Using the spin of an open shell in a 2-RDM bound: 8 electrons in 6 orbitals of OF⁺ at 1.20 Å

OF⁺, with its nuclei 1.20 Å apart along z. We keep 8 electrons in 6 localized ROHF/cc-pVTZ orbitals of the triplet, and freeze the other 8. Filled in the mean field: 1 = s(O), 2 = πx(O–F), 3 = σ(O–F). Half filled: 4 = πx*(O–F), 5 = πy*(O–F). Empty: 6 = σ*(O–F).

H = Σ h_pq E_pq + ½ Σ (pq|rs)(E_pq E_rs − δ_qr E_ps), where E_pq = a_p†a_q + b_p†b_q, and a and b annihilate up and down electrons. Our bounds are for this finite model, defined by these rounded integrals, with h_pq = h_qp, (pq|rs) = (qp|rs) = (rs|pq) and all others zero. All energies are in millihartree.
h11 = −5867, h22 = −5200, h33 = −6614, h44 = −5512, h55 = −5568, h66 = −5195, h13 = −371, h16 = −216, h24 = −283, h36 = −222
(11|11) = 903, (11|22) = 406, (11|33) = 579, (11|44) = 779, (11|55) = 779, (11|66) = 606, (22|22) = 830, (22|33) = 723, (22|44) = 519, (22|55) = 494, (22|66) = 681, (33|33) = 967, (33|44) = 666, (33|55) = 666, (33|66) = 834, (44|44) = 814, (44|55) = 737, (44|66) = 660, (55|55) = 814, (55|66) = 660, (66|66) = 791
(12|12) = 15, (13|13) = 29, (14|14) = 139, (15|15) = 139, (16|16) = 64, (23|23) = 57, (24|24) = 114, (25|25) = 10, (26|26) = 34, (34|34) = 28, (35|35) = 28, (36|36) = 239, (45|45) = 38, (46|46) = 38, (56|56) = 38
(11|13) = −20, (11|16) = −68, (11|24) = 144, (11|36) = 176, (22|13) = 9, (22|16) = 70, (22|24) = −140, (22|36) = −164, (33|13) = 45, (33|16) = 91, (33|24) = −11, (33|36) = −35, (44|13) = 24, (44|16) = 14, (44|24) = 116, (44|36) = 135, (55|13) = 24, (55|16) = 14, (55|24) = 96, (55|36) = 135, (66|13) = 21, (66|16) = 58, (66|24) = −12, (66|36) = −27
(12|14) = 44, (12|23) = 7, (12|26) = 8, (12|34) = 12, (12|46) = 11, (13|16) = 37, (13|24) = 13, (13|36) = 28, (14|23) = 28, (14|26) = 9, (14|34) = 28, (14|46) = 31, (15|35) = 28, (15|56) = 31, (16|24) = −17, (16|36) = −21, (23|26) = −26, (23|34) = 10, (23|46) = 32, (24|36) = 131, (25|45) = 10, (26|34) = 18, (26|46) = −1, (34|46) = 25, (35|56) = 25

How cheaply can we narrow the window on the energy E of the lowest triplet, and how much comes from its spin alone? The variational 2-RDM (two-electron reduced density matrix) lower bound, or bootstrap, is a semidefinite program. Its unknowns are the one- and two-body moments (expectation values), and it minimizes ⟨H⟩ under conditions that the true state meets. The moments that it finds, the minimizer, need not be those of any state. They can be taken real, and averaged over spin rotations and the changes of orbitals' signs that leave H unchanged. For an open shell, averaging over rotations makes the program smaller but the bound weaker. We start with the sum rules ⟨N⟩ = 8, ⟨E_pq N⟩ = 8⟨E_pq⟩ and ⟨S²⟩ = 2, and with ⟨O†O⟩ ≥ 0 for every O that removes two electrons (the P condition), adds two (Q) or moves one (G). Our plan from the start is to take the state with Sz = S in place of the average over rotations. In the first step we compare that with some cheap conditions, and then we set a target for the gap. At each later step we try further conditions, going on to larger ones, up to a limit, if none gains much. We shortlist them by their results, and from that list keep the cheapest that meets the target, or else the cheapest that gains at least two thirds as much as the best.

For orbital 1, say, α1 = a1†a1, β1 = b1†b1, α1′ = 1 − α1, n1 = E11, m1 = 2 − n1, q1 = n1 − 1, S1 is its spin, and z1 and s1 project on zero and single occupation. A configuration lists the number of electrons in each orbital. The upper bound comes from a truncated configuration-interaction (CI) trial state, here CI in the configurations 222110, 211211, 220112, 212210, 112211, 122111, 221111, 121112, 022112, 202112, 210212 and 012212, at −29114.242. Its main configurations, with their weights rounded down, are 222110 96.5%, 211211 1.0%, 220112 0.79%, 212210 0.75%, 112211 0.24%, 122111 0.18%. We build several such states with the help of full CI, which is affordable here, and pick one with a small error. Full CI also guides the search, by showing how much is left to gain. Numbers are computed in floating point unless they are called proved. Proved bounds are rounded outwards. Unproved energies and gains can be off by 1 in their last digit, as we round them so that they add up. Working uses the printed numbers, an expectation value given without working uses the unrounded moments, and a 0 may be a small number rounded.

Step 1. P, Q and G give −29120.877, which leaves a gap of 6.635. We show a few of the moments, rounded, in units of 10⁻⁴. We mostly pick ones that differ a lot from the trial state's, or that a test below depends on.
moment | meaning | trial state | minimizer
q5 | excess electrons in πy*(O–F) | 0 | 80
s5 | πy*(O–F) singly occupied | 10000 | 9915
q5n6 | excess electrons in πy*(O–F) times electrons in σ*(O–F) | 0 | 174
S3·S4 | spin correlation of σ(O–F) and πx*(O–F) | 1 | 33
S3·S5 | spin correlation of σ(O–F) and πy*(O–F) | −4 | 37
E65² | a pair from πy*(O–F) to σ*(O–F) | 0 | −52
E42E63 | electrons from πx(O–F) to πx*(O–F) and from σ(O–F) to σ*(O–F) | −1433 | −1624
Against the trial state, the minimizer changes the terms of H that move no electrons by +10.16. Among the others, it saves most on moving two electrons from πx(O–F) and σ(O–F) to πx*(O–F) and σ*(O–F) (−5.20), then an electron from σ(O–F) to σ*(O–F) (−4.41), then a pair from σ(O–F) to σ*(O–F) (−2.30).

In this step we search separately for inequalities that involve the total spin, and reserve up to two numbered tests for them, even if other kinds of test promise more. To find the other numbered tests, we scan thousands of simple inequalities at the minimizer, and pick a few that it breaks, favouring short ones with a large estimated gain.

(1) While πy*(O–F) holds one electron, the other orbitals have spin ½ or 3/2, to make 1 in all. Then S5·S = ½(S² + S5² − (S − S5)²) is 1 or −½. So S5·S ≤ s5.
⟨S5·S⟩ = ⟨¾ s5 + S1·S5 + S2·S5 + S3·S5 + S4·S5 + S5·S6⟩ = ¾(9915) + (−7) + 41 + 37 + 2437 + 21 ≈ 9965
⟨s5 − S5·S⟩ = 9915 − 9965 = −50, which is impossible. The trial state gives 14.6. Mixing in 50/64.6 ≈ 77% of the trial state would repair it, so alone it can close at most that much of the gap.

(2) Let T = S4 + S5, the spin of πx*(O–F) and πy*(O–F), and R = S − T. They must couple to spin 1, so T·S = ½(S² + T² − R²) is 0 if T² = 0, and otherwise has these ranges: T² = ¾, −½ to 1; T² = 2, −1 to 2. So 2 + 4 T² − 5 T·S ≥ 0.
⟨T²⟩ = ⟨¾ s4 + ¾ s5 + 2 S4·S5⟩ = ¾(9823) + ¾(9915) + 2(2437) = 19677.5
⟨T·R⟩ = ⟨S1·S4 + S2·S4 + S3·S4 + S4·S6 + S1·S5 + S2·S5 + S3·S5 + S5·S6⟩ = 0 + (−24) + 33 + (−7) + (−7) + 41 + 37 + 21 = 94
With T·S = T² + T·R, ⟨2 + 4 T² − 5 T·S⟩ = ⟨2 − T² − 5 T·R⟩ = 20000 − 19677.5 − 5(94) = −147.5, which is impossible. The trial state gives 139. So alone it can close at most 147.5/286.5 ≈ 51% of the gap.

(3) An orbital that is empty or doubly occupied acts as a spin ½ (Anderson's pseudospin), which adding a pair flips. W = ¼[(n5 − 1)(n6 − 1) − (E56² + E65²)] is a product of the pseudospins of πy*(O–F) and σ*(O–F). It is ¼ or −¾ if neither is singly occupied, and otherwise 0. So W ≤ ¼(1 − s5).
⟨¼(1 − s5) − W⟩ = ⟨¼ + ¼ q5 − ¼ s5 − ¼ q5n6 + ½ E65²⟩ = 2500 + ¼(80) − ¼(9915) − ¼(174) + ½(−52) = −28.25, which is impossible. The trial state gives 0.

Erdahl's T2 condition is ⟨O†O + OO†⟩ ≥ 0 for any sum O of products of a creator followed by two annihilators. The three-body terms cancel. T2′ extends T2 by letting each of its two squares add its own single annihilators, on any of the same orbitals, to O. Braces limit O to some orbitals. Three sets in braces give the orbitals for each of O's three factors. Doublet or quartet limits O to that spin. We can ask that a few orbitals have a positive reduced density matrix, with only the electron numbers and spins that the other orbitals can complete. Its higher moments are new unknowns, shared with any other condition on those orbitals.
A condition's cost is its number of Lagrange multipliers: one for an equation or inequality, and r(r + 1)/2 for each spin block with r rows, which makes 2034 for P, Q and G. Its least eigenvalue is that of its matrix at the current minimizer, in the moments' units, with a row for each distinct product of operators. Its gain is the rise in the bound when we add it and solve again. A density matrix has a row for each allowed state. Higher moments are chosen to make the least eigenvalue as large as possible, even where kept conditions share them.
Instead of averaging over rotations, we can take the member |ψ⟩ of the multiplet with Sz = S. Its up and down moments are then separate unknowns, the sum rules say that N↑ − 5, N↓ − 3 and S₊ = Σ a_p†b_p annihilate it, and each block has one change in Sz instead of one spin.
To search for good orbitals for a type of condition, we estimate the gains of many choices, solve with up to three of the most promising, and list the best. Other candidates may just take the orbitals of a numbered test. In all we solve with 16 conditions, and list 10.
condition | cost | least eigenvalue | gain
(2) alone | 1 | – | 0.141
(1) alone | 1 | – | 0.321
(1) for every choice of orbitals | 6 | – | 0.370
density matrix of {5,6} | 14 | −17 | 0.072
(3) for every choice of orbitals | 30 | – | 0.056
T2 on {1,3,6}†{3,6}{4,5} | 378 | −61 | 1.642
quartet T2 on {1,2,3,4,6}†{1,3,6}{2,3,6} | 465 | −16 | 0.763
T2′ on {3,5,6} | 606 | −58 | 1.308
quartet T2 on {1,2,3,4,6} | 1275 | −21 | 1.438
P, Q and G for Sz = S | 5772 | – | 5.591
Taking Sz = S gains most in this table, but we put a low cap on the others' cost. Adding all of T1 instead, as defined below, would gain 2.860 at a cost of 2695. As planned, we take Sz = S from now on, and the gap falls to 1.044. We set a target of 0.2.

Step 2. The unit is now 10⁻⁵.
moment | meaning | trial state | minimizer
s4 | πx*(O–F) singly occupied | 97896 | 97722
m3n6 | holes in σ(O–F) times electrons in σ*(O–F) | 4588 | 4837
α2 − β2 | spin density of πx(O–F) | 2067 | 2219
α4 − β4 | spin density of πx*(O–F) | 97765 | 97578
E42E63 | electrons from πx(O–F) to πx*(O–F) and from σ(O–F) to σ*(O–F) | −14328 | −15034

(4) X = β3′ + α4 + α5 − β6 − 1 takes integer values, so X(X − 1) ≥ 0.
⟨½X(X − 1)⟩ = ⟨1 − β3′ − α4 − α5 + 2 β6 + β3′α4 + β3′α5 − β3′β6 + α4α5 − α4β6 − α5β6⟩ = 100000 − 1500 − 99922 − 99915 + 2(1716) + 1480 + 1455 − 1472 + 99837 − 1715 − 1716 = −36, which is impossible. The trial state gives 17.9. So alone it can close at most 36/53.9 ≈ 67% of the gap.

Spin-resolved P, Q and G count only the part of O|ψ⟩ whose spin equals its Sz = M ≥ 0. With O′ = [S₊, O] and O″ = [S₊, O′], its squared norm is ⟨O†O⟩ − ⟨O′†O′⟩/(2M + 2) + ⟨O″†O″⟩/(2(2M + 2)(2M + 3)).
(5) O = b3†b6† leads to M = 0, and has O′ = b3†a6† + a3†b6† and O″ = 2 a3†a6†.
⟨O†O⟩ = ⟨β3′ − β3′β6⟩ = 1500 − 1472 = 28
⟨O′†O′⟩ = ⟨α3′ + β3′ − β3′α6 − α3′β6 − 2 a3†b6†b3a6⟩ = 1536 + 1500 − 969 − 861 − 2(527) = 152
⟨O″†O″⟩ = ⟨4 α3′ − 4 α3′α6⟩ = 4(1536) − 4(1536) = 0
So the part with that spin has a squared norm proportional to 12⟨O†O⟩ − 6⟨O′†O′⟩ + ⟨O″†O″⟩ = 12(28) − 6(152) + 0 = −576, which is impossible. The trial state gives 106. So alone it can close at most 576/682 ≈ 84% of the gap.

(6) This tests the amplitude for moving two electrons from πx(O–F) and πx*(O–F) to σ(O–F) and σ*(O–F) with the T2 operators u = a5†b3b6, v = a5†b2b4 and w = a5†b1b3, writing (u,v) for ⟨u†v + vu†⟩.
(u,u) = ⟨β3α5′β6 + β3′α5β6′⟩ = ⟨β6 + β3′α5 − β3′β6 − α5β6⟩ = 1716 + 1455 − 1472 − 1716 = −17, which is already impossible
(v,v) = ⟨β2β4α5′ + β2′β4′α5⟩ = ⟨β4 − β2′β4 + β2′α5 − β4α5⟩ = 2344 − 2263 + 2287 − 2341 = 27
(w,w) = ⟨β1β3α5′ + β1′β3′α5⟩ = ⟨1 − β1′ − β3′ − α5 + β1′β3′ + β1′α5 + β3′α5⟩ = 100000 − 395 − 1500 − 99915 + 89 + 356 + 1455 = 90
(u,v) = ⟨b3†b6†b4b2⟩ = −21
(u,w) = ⟨−b6†b1 + b6†b1β3′ + b6†b1α5⟩ = −(−995) + 15 + (−997) = 13
(v,w) = ⟨b2†b4†b3b1⟩ = 9
For O = 4u + 2v − w, (O,O) = 16(−17) + 4(27) + 90 + 16(−21) − 8(13) − 4(9) = −550, which is impossible. The trial state gives 403. So alone it can close at most 550/953 ≈ 58% of the gap.

T1 is like T2, but for products of three annihilators.
We solve with 17 conditions, and list 12.
condition | cost | least eigenvalue | gain
(4) alone | 1 | – | 0.044
(5) alone | 1 | – | 0.071
(6) alone | 1 | – | 0.029
(6) with any coefficients | 6 | −28 | 0.031
T2 on {5,6} | 116 | −14 | 0.008
density matrix of {1,3,6} | 116 | – | 0.121
T1 on {5}{1,3,6}{2,4,5} | 504 | −45 | 0.048
T1 on {1,2,3,6} | 620 | −87 | 0.240
spin-resolved P | 906 | 10 | 0.000
spin-resolved Q | 906 | −72 | 0.144
T2 on {3,5}†{2,3}{3,4,6} | 1166 | −26 | 0.023
spin-resolved G | 3960 | −78 | 0.270
We keep T1 on {1,2,3,6}, and the gap falls to 0.804.

Step 3.
moment | meaning | trial state | minimizer
m2 | holes in πx(O–F) | 2190 | 2354
z3 | σ(O–F) empty | 802 | 828
α2 − β2 | spin density of πx(O–F) | 2067 | 2220
α4 − β4 | spin density of πx*(O–F) | 97765 | 97603
E42E63 | electrons from πx(O–F) to πx*(O–F) and from σ(O–F) to σ*(O–F) | −14328 | −14874

(7) This tests the amplitude for moving two electrons from πx(O–F) and σ(O–F) to πx*(O–F) and σ*(O–F) with the T2 operators u = a3†b2b3, v = a3†b1b2, w = a6†b2b6 and x = a3†b4b6.
(u,u) = ⟨β2α3′β3 + β2′α3β3′⟩ = ⟨α3′ − β2′α3′ + β2′β3′ − α3′β3′⟩ = 505
(v,v) = ⟨β1β2α3′ + β1′β2′α3⟩ = ⟨α3′ + β1′β2′ − β1′α3′ − β2′α3′⟩ = 970
(w,w) = ⟨β2α6′β6 + β2′α6β6′⟩ = ⟨β6 + β2′α6 − β2′β6 − α6β6⟩ = 865
(x,x) = ⟨α3′β4β6 + α3β4′β6′⟩ = ⟨1 − α3′ − β4 − β6 + α3′β4 + α3′β6 + β4β6⟩ = 96616
(u,v) = ⟨b3†b1β2′ − b3†b1α3′⟩ = 55
(u,w) = ⟨−a3†b6†b3a6⟩ = −524
(u,x) = ⟨b4†b6†b3b2⟩ = −6787
(v,w) = ⟨a3†b6†b1a6⟩ = −291
(v,x) = ⟨b4†b6†b2b1⟩ = −3474
(w,x) = ⟨−a6†b4†b2a3⟩ = 8083
For O = 11u + 2v − 2w + x, (O,O) = 121(505) + 4(970) + 4(865) + 96616 + 44(55) − 44(−524) + 22(−6787) − 8(−291) + 4(−3474) − 4(8083) = −2677, which is impossible. The trial state gives 1410. So alone it can close at most 2677/4087 ≈ 66% of the gap.

We solve with 14 conditions, and list 10.
condition | cost | least eigenvalue | gain
(7) alone | 1 | – | 0.041
(7) with any coefficients | 10 | −22 | 0.045
T2 on {4,5} | 116 | −7.5 | 0.002
density matrix of {1,3,6} | 116 | – | 0.030
T1 on {1,3,5,6} | 620 | −17 | 0.006
T1 on {2,4}{1,3,6}{1,3,6} | 642 | −66 | 0.453
T2 on {3,6}†{2,4}{3,6} | 672 | −20 | 0.042
spin-resolved Q | 906 | −25 | 0.029
spin-resolved P | 906 | 3.2 | 0.000
spin-resolved G | 3960 | −32 | 0.093
We keep T1 on {2,4}{1,3,6}{1,3,6}, and the gap falls to 0.351.

Step 4.
moment | meaning | trial state | minimizer
m2 | holes in πx(O–F) | 2190 | 2280
m3n6 | holes in σ(O–F) times electrons in σ*(O–F) | 4588 | 4637
α4 − β4 | spin density of πx*(O–F) | 97765 | 97679
α6 − β6 | spin density of σ*(O–F) | 395 | 440
E61 | an electron from s(O) to σ*(O–F) | 2053 | 2133
Against the trial state, the minimizer changes the terms of H that move no electrons by +1.09. Among the others, it saves most on moving an electron from s(O) to σ*(O–F) (−0.47), then two electrons from πx(O–F) and σ(O–F) to πx*(O–F) and σ*(O–F) (−0.35), then an electron from σ(O–F) to σ*(O–F) (−0.21).

(8) O = b1†b6† leads to M = 0, and has O′ = b1†a6† + a1†b6† and O″ = 2 a1†a6†.
⟨O†O⟩ = ⟨β1′ − β1′β6⟩ = 374 − 285 = 89
⟨O′†O′⟩ = ⟨α1′ + β1′ − β1′α6 − α1′β6 − 2 a1†b6†b1a6⟩ = 362 + 374 − 236 − 137 − 2(75) = 213
⟨O″†O″⟩ = ⟨4 α1′ − 4 α1′α6⟩ = 4(362) − 4(362) = 0
So the part with that spin has a squared norm proportional to 12⟨O†O⟩ − 6⟨O′†O′⟩ + ⟨O″†O″⟩ = 12(89) − 6(213) + 0 = −210, which is impossible. The trial state gives 0.9.

(9) This tests the amplitude for moving two electrons from πx(O–F) and πx*(O–F) to σ(O–F) and σ*(O–F) with the T1 operators u = b3b5b6, v = b2b4b5 and w = b1b5b6.
(u,u) = ⟨β3β5β6 + β3′β5′β6′⟩ = ⟨β3′ − β3′β5 − β3′β6 + β5β6⟩ = 1434 − 57 − 1372 + 2 = 7
(v,v) = ⟨β2β4β5 + β2′β4′β5′⟩ = ⟨β2′ − β2′β4 − β2′β5 + β4β5⟩ = 2190 − 2157 − 0 + 8 = 41
(w,w) = ⟨β1β5β6 + β1′β5′β6′⟩ = ⟨β1′ − β1′β5 − β1′β6 + β5β6⟩ = 374 − 57 − 285 + 2 = 34
(u,v) = ⟨−b3†b6†b4b2⟩ = 32
(u,w) = ⟨−b3†b1 + b3†b1β5 + b3†b1β6⟩ = −363 + (−31) + 417 = 23
(v,w) = ⟨−b1†b6†b4b2⟩ = 4
For O = 3u − 2v − w, (O,O) = 9(7) + 4(41) + 34 − 12(32) − 6(23) + 4(4) = −245, which is impossible. The trial state gives 61.

A triangle inequality says that the probabilities of an occupation pattern on three spin orbitals and of its opposite have a nonnegative sum.
We solve with 24 conditions, and list 12. From a long list like this one we also drop some at random, but never the best of all.
condition | cost | least eigenvalue | gain
(8) alone | 1 | – | 0.021
(9) with any coefficients | 6 | −18 | 0.016
T2 on {2,5} | 116 | −15 | 0.004
T1 on {5}{4,6}{1,2,3} | 384 | −18 | 0.016
all triangle inequalities | 880 | −15 | 0.004
spin-resolved Q | 906 | −23 | 0.071
spin-resolved P | 906 | 0 | 0.000
T1 on {1,2}{3,4}{1,2,3,6} | 1002 | −26 | 0.035
T1 on {1,3,4}{2,3,6}{2,3,4,6} | 2002 | −29 | 0.059
T2′ on {3,6}†{2,4}{1,3,6} | 2318 | −39 | 0.134
T1 on {1,2,3,4,6} | 2660 | −30 | 0.073
spin-resolved G | 3960 | −19 | 0.061
The last addition has raised the gain of spin-resolved Q from 0.029 to 0.071. We keep T2′ on {3,6}†{2,4}{1,3,6}, and the gap falls to 0.217.

Step 5.
moment | meaning | trial state | minimizer
m2 | holes in πx(O–F) | 2190 | 2255
m2q4 | holes in πx(O–F) times excess electrons in πx*(O–F) | 2104 | 2158
α2 − β2 | spin density of πx(O–F) | 2067 | 2109
α4 − β4 | spin density of πx*(O–F) | 97765 | 97708
E61 | an electron from s(O) to σ*(O–F) | 2053 | 2111

(10) X = α4 + β4 − β2′ − β3′ takes integer values, so X(X − 1) ≥ 0.
⟨½X(X − 1)⟩ = ⟨β2′ + β3′ + β2′β3′ − β2′α4 − β2′β4 − β3′α4 − β3′β4 + α4β4⟩ = 2182 + 1428 + 461 − 2178 − 2139 − 1406 − 503 + 2148 = −7, which is impossible. The trial state gives 0.2.

We solve with 11 conditions, and list 8.
condition | cost | least eigenvalue | gain
(10) for every choice of orbitals | 60 | – | 0.001
density matrix of {2,3,4} | 116 | – | 0.008
T2 on {1,2,3,6}†{2}{2,3,4} | 884 | −8.5 | 0.008
spin-resolved Q | 906 | −9.0 | 0.013
spin-resolved P | 906 | 0 | 0.000
T2 on {2,4,6} | 1422 | −5.8 | 0.001
T1 on {1,2,3,4,6} | 2660 | −14 | 0.017
spin-resolved G | 3960 | −6.6 | 0.015
We keep T1 on {1,2,3,4,6}, and the gap falls to 0.200.

That meets the target, to these digits. All three spin-resolved conditions, in place of our additions, would leave 0.759. Leaving out each addition in turn would lose 0.000, 0.000, 0.078 and 0.017. For comparison, P, Q and G for Sz = S would leave 0.261 with all of T1 at a cost of 8610, or 0.083 with all of T2′ at a cost of 109632.

For the conditions that we kept, the Lagrange multipliers write H as a constant plus terms with nonnegative expectation values (a sum-of-squares certificate, too long to print). Rounding them and the trial state, checking in exact arithmetic and rounding the result outwards proves −29114.443 ≤ E ≤ −29114.242. Strictly, that window is slightly wider than the target.
Evaluating the certificate in the trial state shows where the remaining gap is, rounded so as to add up: 0.001 in P, 0.027 in Q, 0.038 in G, 0.001 in T1 on {2,4}{1,3,6}{1,3,6}, 0.046 in T2′ on {3,6}†{2,4}{1,3,6} and 0.087 in T1 on {1,2,3,4,6}. The other condition has under 0.001. Full CI gives −29114.325, so 0.083 of the gap is the trial state's own error.